Gap at charge neutrality of a Dirac cone in a rectangular superlattice with plane group p2mg

In the infinite plane, H = σ·p + U + mσz with p = −i∇ and

U = −0.2 C₁ + 0.2 C₂
m = 0.3
C₁ = cos y
C₂ = sin x sin 2y

The coordinates are the phases of the reciprocal basis vectors b₁ and b₂, the second anticlockwise of the first, and energies are in units of ħ|b₁| times the cone's velocity. Reciprocal vectors G = (h, j) have integer entries, and |G|² = h² + 0.75j². Number the bands in order as …, −1, 1, …, continuing from the bare cones. Bound Δ = min E₁(k) − max E₋₁(k).

Bounds, including those on ‖W‖ and |k| below, are rounded outwards (lower ones down, upper ones up). Percentages and bounds on Δ come from the printed numbers.

Subdivision bounds the two entries of W = U + mσz: −0.06 ≤ 0.3 − 0.2 C₁ + 0.2 C₂ ≤ 0.66 and −0.66 ≤ −0.3 − 0.2 C₁ + 0.2 C₂ ≤ 0.06. So ‖W‖ ≤ 0.66.

H has no lowest level, so a truncated matrix A gives no bound by itself. In the window |E| < 0.73, and for |k| ≤ 0.662, an omitted wave keeps a margin d = |G| − 0.662 − 0.66 − 0.73. If every d is positive, the omitted block of H − E has an inverse between ±1/d, even while W is being switched on. So by the Schur complement, with N states kept, bands −1 and 1 lie between levels N/2 and N/2 + 1 of A − R and the same levels of A + R, where R = Σ W|p⟩⟨p|W/d over the omitted states. A bound counts only if it falls inside the window. Where a coarse search puts the edges:

states | least d | E₋₁ at Γ, in A | certified | E₁ at Γ, in A | certified
18 | (√3 − 0.662) − 1.39 ≈ −0.32 | −0.2847 | no bound | 0.2847 | no bound
42 | (√6.75 − 0.662) − 1.39 ≈ 0.55 | −0.28299 | [−0.28345, −0.28251] | 0.28299 | [0.28251, 0.28345]
94 | (√13 − 0.662) − 1.39 ≈ 1.55 | −0.28288 | [−0.28289, −0.28287] | 0.28288 | [0.28287, 0.28289]

In A, E₋₁ is too low with 18 or 42 states, and E₁ is too high with 18 or 42 states. The lattice's symmetries, with the spin turned to match and time reversed for each reflection, leave 1/4 of the zone, a quadrilateral with corners Γ = (0, 0), Y = (0, 1/2), X = (1/2, 0) and S = (1/2, 1/2).

k | bare cones | E₋₁ | E₁
Γ | 0, 0 | [−0.283, −0.282] | [0.282, 0.283]
Y | −0.43, 0.43 | [−0.465, −0.464] | [0.464, 0.465]
X | −0.50, 0.50 | [−0.551, −0.550] | [0.550, 0.551]
S | −0.66, 0.66 | [−0.635, −0.634] | [0.634, 0.635]

A is affine in k. On a triangle, the top Ritz value of A + R in the centre's states up to band −1 is convex, and so greatest at a corner. Six triangles give E₋₁ ≤ −0.240:

corners | top Ritz value there
Γ, (0, 1/4), (1/4, 1/4) | −0.245, −0.335, −0.390
Γ, (1/4, 0), (1/4, 1/4) | −0.240, −0.353, −0.395
(0, 1/4), Y, (1/4, 1/4) | −0.341, −0.449, −0.384
(1/4, 0), X, (1/4, 1/4) | −0.359, −0.532, −0.391
(1/4, 1/4), Y, S | −0.409, −0.410, −0.591
(1/4, 1/4), X, S | −0.407, −0.504, −0.608

For E₁, add to A − R a large multiple of the projector on the centre's states up to band −1. By its rank, the least eigenvalue is still at most the level that bounds E₁. That is concave, and so least at a corner. Six triangles give E₁ ≥ 0.240:

corners | least eigenvalue there
Γ, (0, 1/4), (1/4, 1/4) | 0.244, 0.335, 0.390
Γ, (1/4, 0), (1/4, 1/4) | 0.240, 0.353, 0.395
(0, 1/4), Y, (1/4, 1/4) | 0.341, 0.449, 0.384
(1/4, 0), X, (1/4, 1/4) | 0.359, 0.532, 0.391
(1/4, 1/4), Y, S | 0.409, 0.409, 0.590
(1/4, 1/4), X, S | 0.407, 0.503, 0.608

Conversely, E₋₁ ≥ −0.28289 at Γ and E₁ ≤ 0.28289 there too, so Δ ≤ 0.56578. The slack is the distance to that, as a share of its size. Now bisect the worst cell repeatedly, each half keeping its parent's bound if that is better.

triangles | max E₋₁ ≤ | min E₁ ≥ | Δ ≥ | slack | time
6 + 6 | −0.240 | 0.240 | 0.480 | 15% | 0.2 s
24 + 24 | −0.28276 | 0.28276 | 0.56552 | 0.046% | 0.7 s

So 0.56552 ≤ Δ ≤ 0.56578. Discarding the cells whose bounds rule them out puts the maximum within 0.016 of Γ and the minimum within 0.016 of Γ, up to symmetry.